A hexagon in the magnetic field B = 0.8

The vertices are (0, 0), (4, 0), (7, 1), (8, 3), (7, 5) and (0, 4). Bound the lowest eigenvalue λ₁ of the continuum (−i∇ − A)², with curl A = B and hard walls.

Bounds, including that on |A|, are rounded outwards (lower ones down, upper ones up). Percentages come from the printed bounds.

The flux is 0.8×32/2π = 4.07 quanta. Take A = B(0.1x − 0.7y + 1.4, 0.3x − 0.1y − 0.8).

corner | A/B | squared
(0, 0) | (1.4, −0.8) | 2.6
(4, 0) | (1.8, 0.4) | 3.4
(7, 1) | (1.4, 1.2) | 3.4
(8, 3) | (0.1, 1.3) | 1.7
(7, 5) | (−1.4, 0.8) | 2.6
(0, 4) | (−1.4, −1.2) | 3.4

So |A| ≤ 1.85B, and by the triangle inequality no √λₙ moves faster than 1.85 per unit of B. If the bound so carried for level n exceeds Ritz value n − 1, Lehmann–Goerisch restores tight lower bounds below n. Each step thus spends at least one level. At B = 0, where Lehmann–Goerisch starts the chain from Liu's bound on a higher level, 0.69727 ≤ λ₁ ≤ 0.69729. Each row carries one bound to the next field, checks it against the Ritz value below it, and encloses λ₁ there.

at the old B | new B | carried bound | Ritz | λ₁
λ₂₅ ≥ 11.95 | 0.005 | (√11.95 − 0.00925)² ≥ 11.88 | λ₂₄ ≤ 11.60 | 0.6972 to 0.6973
λ₂₄ ≥ 11.24 | 0.01 | (√11.24 − 0.00925)² ≥ 11.17 | λ₂₃ ≤ 10.73 | 0.6973 to 0.6974
λ₂₂ ≥ 10.51 | 0.015 | (√10.51 − 0.00925)² ≥ 10.45 | λ₂₁ ≤ 10.30 | 0.6973 to 0.6974
λ₂₁ ≥ 10.04 | 0.02 | (√10.04 − 0.00925)² ≥ 9.981 | λ₂₀ ≤ 9.674 | 0.6974 to 0.6975
λ₁₉ ≥ 9.519 | 0.075 | (√9.519 − 0.10175)² ≥ 8.901 | λ₁₈ ≤ 8.751 | 0.6998 to 0.6999
λ₁₈ ≥ 8.673 | 0.08 | (√8.673 − 0.00925)² ≥ 8.618 | λ₁₇ ≤ 8.482 | 0.7001 to 0.7002
λ₁₇ ≥ 8.416 | 0.095 | (√8.416 − 0.02775)² ≥ 8.255 | λ₁₆ ≤ 8.084 | 0.7013 to 0.7014
λ₁₆ ≥ 8.023 | 0.1 | (√8.023 − 0.00925)² ≥ 7.970 | λ₁₅ ≤ 7.851 | 0.7018 to 0.7019
λ₁₅ ≥ 7.773 | 0.165 | (√7.773 − 0.12025)² ≥ 7.116 | λ₁₄ ≤ 7.030 | 0.7095 to 0.7096
λ₁₄ ≥ 6.988 | 0.195 | (√6.988 − 0.0555)² ≥ 6.697 | λ₁₃ ≤ 6.624 | 0.7144 to 0.7145
λ₁₃ ≥ 6.583 | 0.265 | (√6.583 − 0.1295)² ≥ 5.935 | λ₁₂ ≤ 5.901 | 0.7288 to 0.7289
λ₁₂ ≥ 5.850 | 0.275 | (√5.850 − 0.0185)² ≥ 5.760 | λ₁₁ ≤ 5.708 | 0.7312 to 0.7313
λ₁₁ ≥ 5.676 | 0.305 | (√5.676 − 0.0555)² ≥ 5.414 | λ₁₀ ≤ 5.356 | 0.7390 to 0.7391
λ₁₀ ≥ 5.338 | 0.335 | (√5.338 − 0.0555)² ≥ 5.084 | λ₉ ≤ 5.057 | 0.7475 to 0.7476
λ₉ ≥ 5.021 | 0.43 | (√5.021 − 0.17575)² ≥ 4.264 | λ₈ ≤ 4.231 | 0.7795 to 0.7796
λ₈ ≥ 4.214 | 0.47 | (√4.214 − 0.074)² ≥ 3.915 | λ₇ ≤ 3.872 | 0.7951 to 0.7953
λ₇ ≥ 3.859 | 0.54 | (√3.859 − 0.1295)² ≥ 3.366 | λ₆ ≤ 3.343 | 0.8256 to 0.8257
λ₆ ≥ 3.331 | 0.615 | (√3.331 − 0.13875)² ≥ 2.843 | λ₅ ≤ 2.810 | 0.8623 to 0.8624
λ₅ ≥ 2.806 | 0.655 | (√2.806 − 0.074)² ≥ 2.563 | λ₄ ≤ 2.544 | 0.8836 to 0.8837
λ₄ ≥ 2.534 | 0.795 | (√2.534 − 0.259)² ≥ 1.776 | λ₃ ≤ 1.749 | 0.9665 to 0.9666
λ₃ ≥ 1.745 | 0.8 | (√1.745 − 0.00925)² ≥ 1.720 | λ₂ ≤ 1.267 | 0.969752 to 0.969772

After 21 steps with 541 quintic functions (6.7 s), 0.969752 ≤ λ₁ ≤ 0.969772, a width of 0.0073% of the magnetic shift, which is about 0.969772 − 0.69727 = 0.272502. Also 1.266 ≤ λ₂ ≤ 1.267. The Landau bound λ₁ ≥ B reaches 82% of λ₁, and the diamagnetic bound, which is the field-free 0.69727, reaches 72%. Uncertified, the field-free state has the position covariance C ≈ [1.78, 0.209; 0.209, 0.650], so its shift B² det C/tr C ≈ 0.293 in the best linear gauge is 1.08 times the true one.